Cutting a heptagonal prism into fragments: lower bounds in the Hubbard model

The 14 sites have one orbital each, and the 21 bonds are 1–2–…–7, 8–9–…–14, 1–7, 1–8, 2–9, 3–10, 4–11, 5–12, 6–13, 7–14 and 8–14. The Hamiltonian is H = −t Σ hᵢⱼ + U Σ nᵢ↑nᵢ↓, where hᵢⱼ = Σσ (c†ᵢσ cⱼσ + h.c.) hops along a bond. Here t = 1 and U = 8, so energies are in units of t.

We bound E₀, the lowest energy of this finite lattice model with eight electrons, using interacting pieces of at most six sites.

Bounds are rounded outwards (lower ones down, upper ones up), unless marked “about”. Gaps and percentages come from the printed numbers.

From above, the best determinant found, with Sᶻ = 1, gives −10.235 and a matrix-product state of bond dimension 200 gives E₀ ≤ −12.770, with a hopping energy of −14.4. For a lower bound, put xᵢ = nᵢ − 1 and qᵢ = xᵢ²/2. Since Σxᵢ = −6, the on-site terms equal 8Σqᵢ − 24, and any multiple μ(Σxᵢ + 6) can be subtracted. If H is cut into pieces, E₀ is at least the sum of their lowest eigenvalues, each taken over all electron numbers N and spins S (Anderson's bound).

Start with the stars (a site and its neighbours). Each term is shared equally among those of the 14 pieces that contain it. Here μ = −3.6, which leaves a constant of −2.4. Like pieces share a row.

piece | how many | N, S | energy ≥
−0.5(h₁₂ + h₂₃ + h₂₉) + 2(q₁ + q₂ + q₃ + q₉) + 0.9(x₁ + x₂ + x₃ + x₉) | 14 | 2, 0 | −1.143

So E₀ ≥ −2.4 − 14×1.143 = −18.402. The pieces' ground states disagree: ⟨q₁⟩ is 0.212 in {1, 2, 7, 8} but 0.297 in {1, 8, 9, 14} (the symmetry-averaged trial state has 0.229). Moving a little of a term to the piece where it contributes the higher energy raises the sum.

The next table tunes the shares, then adds a free-electron piece that spans the whole graph (its minimum is −Σ|one-electron levels|), and then lets overlapping pieces trade terms Sᵢ·Sⱼ, xᵢxⱼ and longer hops that cancel in the sum. Each entry has its own tuned μ.

pieces | how many | sites in each | equal | tuned | free piece | trades | gap/hopping energy | seconds
bonds | 21 | 2 | −21.22 | −21.22 | −16.88 | −16.88 | 29% | 0.2
stars | 14 | 4 | −18.19 | −17.07 | −16.14 | −15.22 | 17% | 0.2
connected triples | 42 | 3 | −19.61 | −19.00 | −16.49 | −16.32 | 25% | 0.2
squares | 7 | 4 | −17.20 | −17.20 | −16.37 | −15.98 | 22% | 0.2
connected sets of four | 77 | 4 | −18.37 | −16.82 | −16.10 | −15.19 | 17% | 1.6
fused squares (joined in pairs where they share a bond) | 7 | 6 | −14.28 | −14.05 | −14.05 | −13.97 | 8.3% | 1.8
bonds with all their neighbours | 21 | 6 | −14.99 | −14.05 | −14.05 | −13.96 | 8.3% | 8.4

For the bonds with all their neighbours, the three steps remove 42%, 0% and 4% of the equal shares' gap. Without the free piece, the tuned bonds, stars, connected triples and squares do worse than simply dropping U, which gives about −16.99.

Here is a whole certificate on the fused squares, with the shares from the column “tuned” rounded. Here μ = −4. Copies are images under the symmetries of H. A piece's slack is its mean in the symmetry-averaged trial state less its bound.

piece | copies | N, S | energy ≥ | slack
−0.5(h₁₂ + h₂₃ + h₈₉ + h₉,₁₀) − 0.2(h₁₈ + h₃,₁₀) − 0.6h₂₉ + 1.7(q₁ + q₃ + q₈ + q₁₀) + 4.6(q₂ + q₉) + 0.9(x₁ + x₃ + x₈ + x₁₀) + 2.2(x₂ + x₉) | 7 | 3, 1/2 | −2.013 | 0.189

So E₀ ≥ −7×2.013 = −14.091. The best entry in the table of all the cuts gives −13.96 ≤ E₀ ≤ −12.770.